Four particles on a line with contact forces, of masses 1, 1, 3 and ∞

In the 1D continuum (ħ = 1), four particles with masses 1, 1, 3 and ∞ have
H = p₁²/2 + p₂²/2 + p₃²/6 − 3δ(x₁₂) + δ(x₁₃) − 2δ(x₁₄) − 6δ(x₂₃) − δ(x₂₄) − 2δ(x₃₄).
E is the bottom of the spectrum, with particle 4 fixed, with no exchange symmetry imposed. Here xᵢⱼ = xᵢ − xⱼ.

Final and intermediate bounds are rounded outwards (lower ones down, upper ones up). Percentage gaps come from the printed bounds.

1. Pairs. If the momentum k is conjugate to a separation x, the lowest level of ak² − gδ(x) is −g²/(4a). A sum of such terms is at least the sum of their minima, and repulsions can be dropped. If each particle splits its kinetic energy equally among its attractive pairs, they get a = 5/12, 1/4, 1/4, 1/6, 1/12, and E ≥ −(9/(5/12) + 4/(1/4) + 36/(1/4) + 1/(1/6) + 4/(1/12))/4 = −58.9.

2. Local energy. The kinks of ψ = exp(−(1/4)(6|x₁₂| − 3|x₁₃| + 8|x₁₄| + 18|x₂₃| + 4|x₂₄| + 24|x₃₄|)) cancel every δ. With the particles in a given order, ψ decays along each gap at a rate that sums the coefficients across it. Let Q = Σ (change of rate at a particle)²/(its mass). With rates in units of 1/4, Hψ/ψ = −(1/32)Q. Up to symmetry the orders are
1234: rates 11, 27, 36; Q = 11² + 16² + 9²/3 = 404
1243: rates 11, 27, 39; Q = 11² + 16² + 39²/3 = 884
1324: rates 11, 56, 36; Q = 11² + 45²/3 + 20² = 1196
1342: rates 11, 56, 28; Q = 11² + 45²/3 + 28² = 1580
1423: rates 11, 31, 39; Q = 11² + 8² + 39²/3 = 692
1432: rates 11, 31, 28; Q = 11² + 3²/3 + 28² = 908
2134: rates 28, 27, 36; Q = 28² + 1² + 9²/3 = 812
2143: rates 28, 27, 39; Q = 28² + 1² + 39²/3 = 1292
2314: rates 28, 31, 36; Q = 28² + 3²/3 + 5² = 812
2413: rates 28, 56, 39; Q = 28² + 17² + 39²/3 = 1580
3124: rates 39, 56, 36; Q = 39²/3 + 17² + 20² = 1196
3214: rates 39, 31, 36; Q = 39²/3 + 8² + 5² = 596
By Barta's inequality a worst order, 1342, gives E ≥ −(1/32)·1580 = −395/8 ≥ −49.38.

3. The same ψ as a trial state. An order's weight is its relative multiplicity (1 unless marked) over the product of its rates:
Σ weights = 1/10692 + 1/11583 + 1/22176 + 1/17248 + 1/13299 + 1/9548 + 1/27216 + 1/29484 + 1/31248 + 1/61152 + 1/78624 + 1/43524 ≤ 0.00061757,
Σ weights·Q = 404/10692 + 884/11583 + 1196/22176 + 1580/17248 + 692/13299 + 908/9548 + 812/27216 + 1292/29484 + 812/31248 + 1580/61152 + 1196/78624 + 596/43524 ≥ 0.56115,
so E ≤ −(1/32)·0.56115/0.00061757 ≤ −28.39.

Result: −49.38 ≤ E ≤ −28.39. Relative to the trial state's total binding, 28.39, the gaps are 107% (equal shares) and 73.9% (local energy). Orders equivalent to 1342 hold 9.4% of ψ², and those equivalent to 1432, with the largest weight, hold 17.0%.

The same argument bounds each pair of fragments. Their largest Q (0 for one without attraction) add up to one of these values, each shown for one split:
234 and 1: 22² + 42²/3 = 1072
134 and 2: 5² + 27²/3 = 268
124 and 3: 14² + 10² = 296
123 and 4: 3² + 21²/3 + 24² = 732
34 and 12: 24²/3 + 6² + 6² = 264
24 and 13: 4² = 16
23 and 14: 18² + 18²/3 + 8² = 496
So the break-up threshold is at least −(1/32)·1072 = −33.5, which is too low for −28.39 to prove binding.

Second case. Four particles with masses 1, 1, 3 and ∞ have
H = p₁²/2 + p₂²/2 + p₃²/6 − 2δ(x₁₂) + δ(x₁₃) − 3δ(x₁₄) + δ(x₂₃) − 2δ(x₂₄) − 4δ(x₃₄).

1. Pairs. If each particle splits its kinetic energy equally among its attractive pairs, they get a = 1/2, 1/4, 1/4, 1/6, and E ≥ −(4/(1/2) + 9/(1/4) + 4/(1/4) + 16/(1/6))/4 = −39.

2. Local energy. The kinks of ψ = exp(−(1/4)(4|x₁₂| − 3|x₁₃| + 12|x₁₄| − 3|x₂₃| + 8|x₂₄| + 48|x₃₄|)) cancel every δ. With rates in units of 1/4, Hψ/ψ = −(1/32)Q. Up to symmetry the orders are
1234: rates 13, 14, 68; Q = 13² + 1² + 54²/3 = 1142
1243: rates 13, 14, 42; Q = 13² + 1² + 42²/3 = 758
1324: rates 13, 61, 68; Q = 13² + 48²/3 + 7² = 986
1342: rates 13, 61, 9; Q = 13² + 48²/3 + 9² = 1018
1423: rates 13, 57, 42; Q = 13² + 15² + 42²/3 = 982
1432: rates 13, 57, 9; Q = 13² + 48²/3 + 9² = 1018
2134: rates 9, 14, 68; Q = 9² + 5² + 54²/3 = 1078
2143: rates 9, 14, 42; Q = 9² + 5² + 42²/3 = 694
2314: rates 9, 57, 68; Q = 9² + 48²/3 + 11² = 970
2413: rates 9, 61, 42; Q = 9² + 19² + 42²/3 = 1030
3124: rates 42, 61, 68; Q = 42²/3 + 19² + 7² = 998
3214: rates 42, 57, 68; Q = 42²/3 + 15² + 11² = 934
By Barta's inequality the worst order, 1234, gives E ≥ −(1/32)·1142 = −571/16 ≥ −35.69.

3. The same ψ as a trial state.
Σ weights = 1/12376 + 1/7644 + 1/53924 + 1/7137 + 1/31122 + 1/6669 + 1/8568 + 1/5292 + 1/34884 + 1/23058 + 1/174216 + 1/162792 ≤ 0.00094196,
Σ weights·Q = 1142/12376 + 758/7644 + 986/53924 + 1018/7137 + 982/31122 + 1018/6669 + 1078/8568 + 694/5292 + 970/34884 + 1030/23058 + 998/174216 + 934/162792 ≥ 0.87746,
so E ≤ −(1/32)·0.87746/0.00094196 ≤ −29.11.

Result: −35.69 ≤ E ≤ −29.11. Relative to the trial state's total binding, 29.11, the gaps are 34.0% (equal shares) and 22.6% (local energy). Orders equivalent to 1234 hold 8.6% of ψ², and those equivalent to 2143, with the largest weight, hold 20.1%.

The same argument bounds each pair of fragments. Their largest Q (0 for one without attraction) add up to one of these values, each shown for one split:
234 and 1: 5² + 51²/3 = 892
134 and 2: 9² + 51²/3 = 948
124 and 3: 16² + 12² = 400
123 and 4: 1² + 7² + 6²/3 = 62
34 and 12: 48²/3 + 4² + 4² = 800
24 and 13: 8² = 64
23 and 14: 12² = 144
So the break-up threshold is at least −(1/32)·948 ≥ −29.63, which is too low for −29.11 to prove binding.

Third case. Four particles with masses 1, 3, 1 and ∞ have
H = p₁²/2 + p₂²/6 + p₃²/2 − 2δ(x₁₂) − 3δ(x₁₃) − 4δ(x₁₄) − 6δ(x₂₃) − 3δ(x₂₄) − 4δ(x₃₄).

1. Pairs. If each particle splits its kinetic energy equally among its pairs, they get a = 2/9, 1/3, 1/6, 2/9, 1/18, 1/6, and E ≥ −(4/(2/9) + 9/(1/3) + 2·16/(1/6) + 36/(2/9) + 9/(1/18))/4 = −140.25.

2. Local energy. The kinks of ψ = exp(−(1/2)(3|x₁₂| + 3|x₁₃| + 8|x₁₄| + 9|x₂₃| + 18|x₂₄| + 8|x₃₄|)) cancel every δ. With rates in units of 1/2, Hψ/ψ = −(1/8)Q. Up to symmetry the orders are
1234: rates 14, 38, 34; Q = 14² + 24²/3 + 4² = 404
1243: rates 14, 38, 20; Q = 14² + 24²/3 + 20² = 788
1324: rates 14, 28, 34; Q = 14² + 14² + 6²/3 = 404
1342: rates 14, 28, 30; Q = 14² + 14² + 30²/3 = 692
1423: rates 14, 32, 20; Q = 14² + 12²/3 + 20² = 644
1432: rates 14, 32, 30; Q = 14² + 2² + 30²/3 = 500
2134: rates 30, 38, 34; Q = 30²/3 + 8² + 4² = 380
2143: rates 30, 38, 20; Q = 30²/3 + 8² + 20² = 764
2314: rates 30, 32, 34; Q = 30²/3 + 2² + 2² = 308
2413: rates 30, 28, 20; Q = 30²/3 + 8² + 20² = 764
3124: rates 20, 28, 34; Q = 20² + 8² + 6²/3 = 476
3214: rates 20, 32, 34; Q = 20² + 12²/3 + 2² = 452
By Barta's inequality the worst order, 1243, gives E ≥ −(1/8)·788 = −98.5.

3. The same ψ as a trial state.
Σ weights = 1/18088 + 1/10640 + 1/13328 + 1/11760 + 1/8960 + 1/13440 + 1/38760 + 1/22800 + 1/32640 + 1/16800 + 1/19040 + 1/21760 ≤ 0.00075365,
Σ weights·Q = 404/18088 + 788/10640 + 404/13328 + 692/11760 + 644/8960 + 500/13440 + 380/38760 + 764/22800 + 308/32640 + 764/16800 + 476/19040 + 452/21760 ≥ 0.43862,
so E ≤ −(1/8)·0.43862/0.00075365 ≤ −72.74.

Result: −98.5 ≤ E ≤ −72.74. Relative to the trial state's total binding, 72.74, the gaps are 92.8% (equal shares) and 35.4% (local energy). Orders equivalent to 1243 hold 12.5% of ψ², and those equivalent to 1423, with the largest weight, hold 14.8%.

The same argument bounds each pair of fragments. Their largest Q add up to one of these values, each shown for one split:
234 and 1: 27²/3 + 17² = 532
134 and 2: 11² + 11² = 242
124 and 3: 11² + 21²/3 = 268
123 and 4: 6² + 6²/3 + 12² = 192
34 and 12: 8² + 3² + 3²/3 = 76
24 and 13: 18²/3 + 3² + 3² = 126
23 and 14: 9²/3 + 9² + 8² = 172
So the break-up threshold is at least −(1/8)·532 = −66.5, and the cluster is bound by at least 6.24.